Bottom of the lowest band, from local energies, in an orthorhombic lattice with space group Pmmn

A particle in the infinite continuum has H = −∇² + V, where

V = 0.6 C₁ − C₂ − 0.8 C₃
C₁ = cos z
C₂ = sin x sin y
C₃ = sin x sin z

The coordinates are the phases bᵢ·r of the cell's reciprocal basis, so ∇² = ∂x² + 1.5∂y² + 2∂z², with energies in units of ħ²b₁²/2m. Reciprocal vectors G = (h, j, l) have integer entries, and |G|² = h² + 1.5j² + 2l². Bound the least energy E₀, which is measured from V's mean.

Bounds are rounded outwards (lower ones down, upper ones up). Percentages come from the printed numbers.

Term by term V ≥ −(0.6×1 + 1×1 + 0.8×1) = −2.4, and subdividing the cell proves V ≥ v = −2.01. To improve on E₀ ≥ −2.01, write H = (∇ + ∇S)†·(∇ + ∇S) + ε, with S real and periodic. Here ε = V + ∇²S − |∇S|² is the local energy of exp(−S). The first term is nonnegative and annihilates exp(−S), so min ε ≤ E₀ ≤ max ε (Barta).

Build S from C₁, C₂ and C₃. Each symmetrized wave C below has −∇²C = tC, so its coefficient in ∇Cᵢ·∇Cⱼ is that in CᵢCⱼ times (tᵢ + tⱼ − t)/2.

wave | t | size at most
C₁ | 2 | 1
C₂ | 2.5 | 1
C₃ | 3 | 1
C₄ = sin y sin z | 3.5 | 1
C₅ = cos 2x | 4 | 1
C₆ = sin x sin y cos z | 4.5 | 1
C₇ = cos 2y | 6 | 1
C₈ = cos 2x sin y sin z | 7.5 | 1
C₉ = cos 2z | 8 | 1
C₁₀ = sin x sin 2z | 9 | 1
C₁₁ = cos 2x cos 2y | 10 | 1
C₁₂ = cos 2x cos 2z | 12 | 1

C₁² = 1/2 + (1/2) C₉, so |∇C₁|² = 1 − C₉
C₁C₂ = C₆, so ∇C₁·∇C₂ = 0
C₁C₃ = (1/2) C₁₀, so ∇C₁·∇C₃ = −C₁₀
C₂² = 1/4 − (1/4) C₅ − (1/4) C₇ + (1/4) C₁₁, so |∇C₂|² = 5/8 − (1/8) C₅ + (1/8) C₇ − (5/8) C₁₁
C₂C₃ = (1/2) C₄ − (1/2) C₈, so ∇C₂·∇C₃ = (1/2) C₄ + (1/2) C₈
C₃² = 1/4 − (1/4) C₅ − (1/4) C₉ + (1/4) C₁₂, so |∇C₃|² = 3/4 − (1/4) C₅ + (1/4) C₉ − (3/4) C₁₂

For S = s₁C₁ + s₂C₂ + s₃C₃, ε has mean −s₁² − 0.625 s₂² − 0.75 s₃², and its terms include C₁ times 0.6 − 2 s₁, C₂ times −1 − 2.5 s₂ and C₃ times −0.8 − 3 s₃.

The coefficients 0.3, −0.4 and −4/15 would make ∇²S cancel V. Tuned for a term-by-term estimate, S = 0.3 C₁ − 0.4 C₂ − 0.26 C₃ gives
ε = −0.2407 − 0.02 C₃ − 0.104 C₄ + 0.0369 C₅ − 0.02 C₇ − 0.104 C₈ + 0.0731 C₉ − 0.156 C₁₀ + 0.1 C₁₁ + 0.0507 C₁₂.
The waves add up to at most 0.6647 in size, so E₀ ≥ −0.906.

Tuned for the true minimum, S = 0.22 C₁ − 0.34 C₂ − 0.22 C₃ gives
ε = −0.15695 + 0.16 C₁ − 0.15 C₂ − 0.14 C₃ − 0.0748 C₄ + 0.02655 C₅ − 0.01445 C₇ − 0.0748 C₈ + 0.0363 C₉ − 0.0968 C₁₀ + 0.07225 C₁₁ + 0.0363 C₁₂.
At (π/2, 0, π), ε ≈ −0.430, and subdivision proves −0.485 ≤ ε ≤ 0.37 everywhere.

Since min ε is concave in S, it can be maximized numerically, and then proved by subdivision. The listed waves join S in order of their terms' sizes in the last ε above. The shortfall is measured from the upper end of −0.23932 ≤ E₀ ≤ −0.23931, which Ritz's method and a Schur complement give in 696 fully symmetric functions (the ground state is positive, so it has that symmetry).

waves in S | rounded coefficients of C₁, C₂, C₃ | E₀ ≥ | relative shortfall | time
C₁, C₂ and C₃ | 0.22, −0.34, −0.22 | −0.483 | 102% | 78 ms
+ C₄, C₁₀ | 0.27, −0.35, −0.24 | −0.410 | 71% | 0.1 s
+ C₈, C₉, C₁₁ | 0.28, −0.39, −0.26 | −0.313 | 31% | 0.2 s
+ C₅, C₆, C₇, C₁₂ | 0.27, −0.39, −0.26 | −0.280 | 17% | 0.6 s
+ 12 more from the previous row's ε | 0.29, −0.40, −0.26 | −0.2473 | 3.3% | 0.6 s
+ 24 more from the previous row's ε | 0.29, −0.40, −0.27 | −0.2408 | 0.62% | 1.3 s

The dual of the first row minimizes the energy over densities subject only to the uncertainty relation ⟨−∇²⟩ ≥ ⟨C₁⟩²/⟨1 − C₉⟩ and those for other mixtures of C₁, C₂ and C₃. These means are uncertified:

mean of | relaxed density | ground state
C₁ | −0.34 | −0.27
C₂ | 0.38 | 0.20
C₃ | 0.29 | 0.13
−∇² | 0.33 | 0.23

Second-order perturbation theory gives −0.6²×(1/2)/2 − 1²×(1/4)/2.5 − 0.8²×(1/4)/3 ≈ −0.2433, which is provably too low, by about 1.7% of |E₀|.